Ground state of a quantum graph with one independent loop and six Dirichlet ends

The wires are AB, AC, BD, CE, DF, DG, FH, GH, HI, HJ, JK, AO, BO, CO, FO, GO, JO of length 1. On each, the Hamiltonian is −d²/dx². At an end marked O, ψ = 0. At the vertices A to K, ψ is continuous and its outgoing slopes add up to zero. Bound the lowest level λ₁.

Bounds are rounded outwards (lower ones down, upper ones up), and the tabulated energies are rounded up. Gaps come from the printed bounds.

The total length is 17, and cutting CE, HI or JK would isolate a part from O, so rearrangement onto an interval with one free end gives λ₁ ≥ π²/1156 ≥ 0.00853.

The torsion function w solves −w″ = 1. Its vertex values, named after the vertices, obey Σ(own − neighbour's)/ℓ = Σℓ/2, summed over a vertex's wires, of lengths ℓ:

6A − 2B − 2C = 3
−2A + 6B − 2D = 3
−2A + 6C − 2E = 3
−2B + 6D − 2F − 2G = 3
−2C + 2E = 1
−2D + 6F − 2H = 3
−2D + 6G − 2H = 3
−F − G + 4H − I − J = 2
−2H + 2I = 1
−2H + 6J − 2K = 3
−2J + 2K = 1

So (A, B, C, D, E, F, G, H, I, J, K) = (450, 515, 469, 729, 591, 653, 653, 864, 986, 676, 798)/244.

wire | ℓ | w, with x from the first end | maximum | ∫w | ∫w²
AB | 1 | 225/122 + 187x/244 − x²/2 | 2.138 at x = 187/244 | 2.0608 | 4.254
AC | 1 | 225/122 + 141x/244 − x²/2 | 2.011 at x = 141/244 | 1.9665 | 3.869
BD | 1 | 515/244 + 84x/61 − x²/2 | 2.988 at D | 2.6325 | 6.996
CE | 1 | 469/244 + x − x²/2 | 2.422 at E | 2.2555 | 5.109
DF | 1 | 729/244 + 23x/122 − x²/2 | 3.005 at x = 23/122 | 2.9153 | 8.508
DG | 1 | 729/244 + 23x/122 − x²/2 | 3.005 at x = 23/122 | 2.9153 | 8.508
FH | 1 | 653/244 + 333x/244 − x²/2 | 3.541 at H | 3.1919 | 10.252
GH | 1 | 653/244 + 333x/244 − x²/2 | 3.541 at H | 3.1919 | 10.252
HI | 1 | 216/61 + x − x²/2 | 4.041 at I | 3.8743 | 15.033
HJ | 1 | 216/61 − 33x/122 − x²/2 | 3.541 at H | 3.2391 | 10.542
JK | 1 | 169/61 + x − x²/2 | 3.270 at K | 3.1038 | 9.656
AO | 1 | 225/122 − 82x/61 − x²/2 | 1.844 at A | 1.0055 | 1.296
BO | 1 | 515/244 − 393x/244 − x²/2 | 2.111 at B | 1.1387 | 1.669
CO | 1 | 469/244 − 347x/244 − x²/2 | 1.922 at C | 1.0444 | 1.400
FO | 1 | 653/244 − 531x/244 − x²/2 | 2.676 at F | 1.4214 | 2.619
GO | 1 | 653/244 − 531x/244 − x²/2 | 2.676 at G | 1.4214 | 2.619
JO | 1 | 169/61 − 277x/122 − x²/2 | 2.770 at J | 1.4686 | 2.798

For a positive function, the least value of −w″/w is a lower bound (Barta), so λ₁ ≥ 1/max w ≥ 0.2474. As a trial state, w gives λ₁ ≤ ∫w/∫w² ≈ 38.847/105.38, at most 0.3687.

Grounding one more vertex (ψ = 0 there) gives a lowest level of at most λ₂. The new torsion function peaks at 3.914 for A, 169/46 for B, 3.990 for C, 65/22 for D, 4.016 for E, 2.593 for F, 2.593 for G, 2.329 for H, 2.495 for I, 109/40 for J and 3.426 for K. With H grounded it has A = 63/38, B = 125/76, C = 139/76, D = 135/76, E = 177/76, F = 83/76, G = 83/76, I = 1/2, J = 1, K = 3/2 and peaks at E, so Barta gives λ₂ ≥ 0.429.

With more digits, the energy of w is 38.8470/105.381 ≈ 0.36863, and its variance is 17/105.381 − 0.36863² ≈ 0.02543. Temple's bound is 0.36863 − 0.02543/(0.429 − 0.36863), which leaves nothing. Each further step solves −v″ = w and replaces w by v. The table gives its energy and variance, and Temple's bound both with λ₂ ≥ 0.429 and with λ₂ ≥ 0.63, which an exact count of levels proves.

step | upper | variance | lower, with 0.429 | with 0.63 | smaller gap/upper | time so far
1 | 0.3687 | 0.02543 | no bound | 0.2713 | 26% | <1 ms
2 | 0.35262 | 0.00179 | 0.3291 | 0.3461 | 1.8% | 3 ms
3 | 0.34842 | 0.00052 | 0.3419 | 0.3465 | 0.55% | 6 ms
4 | 0.347152 | 0.000156 | 0.34524 | 0.34660 | 0.16% | 9 ms

With the bound on λ₂ at 1.81 times the last energy, this converges slowly. On a wire of length ℓ, a solution of energy k² is fixed by its end values, which allows an exact count. The number of levels below k² is Σ⌊kℓ/π⌋ plus the number of negative Gaussian pivots of the vertex matrix with diagonal Σ cot kℓ and off-diagonals −1/sin kℓ.

Here every kℓ is below π, so only the pivots count.

k | pivots, A to K | count
0.5887 | 4.49, 3.77, 3.63, 3.60, 0.597, 3.58, 3.35, 3.56, 0.586, 2.17, 0.00046 | 0
0.5888 | 4.49, 3.77, 3.63, 3.60, 0.597, 3.58, 3.35, 3.56, 0.586, 2.16, −0.0010 | 1

The count alone gives 0.34656 ≤ λ₁ ≤ 0.34669. The iteration's best lower bound is sharper, so in all 0.34660 ≤ λ₁ ≤ 0.34669.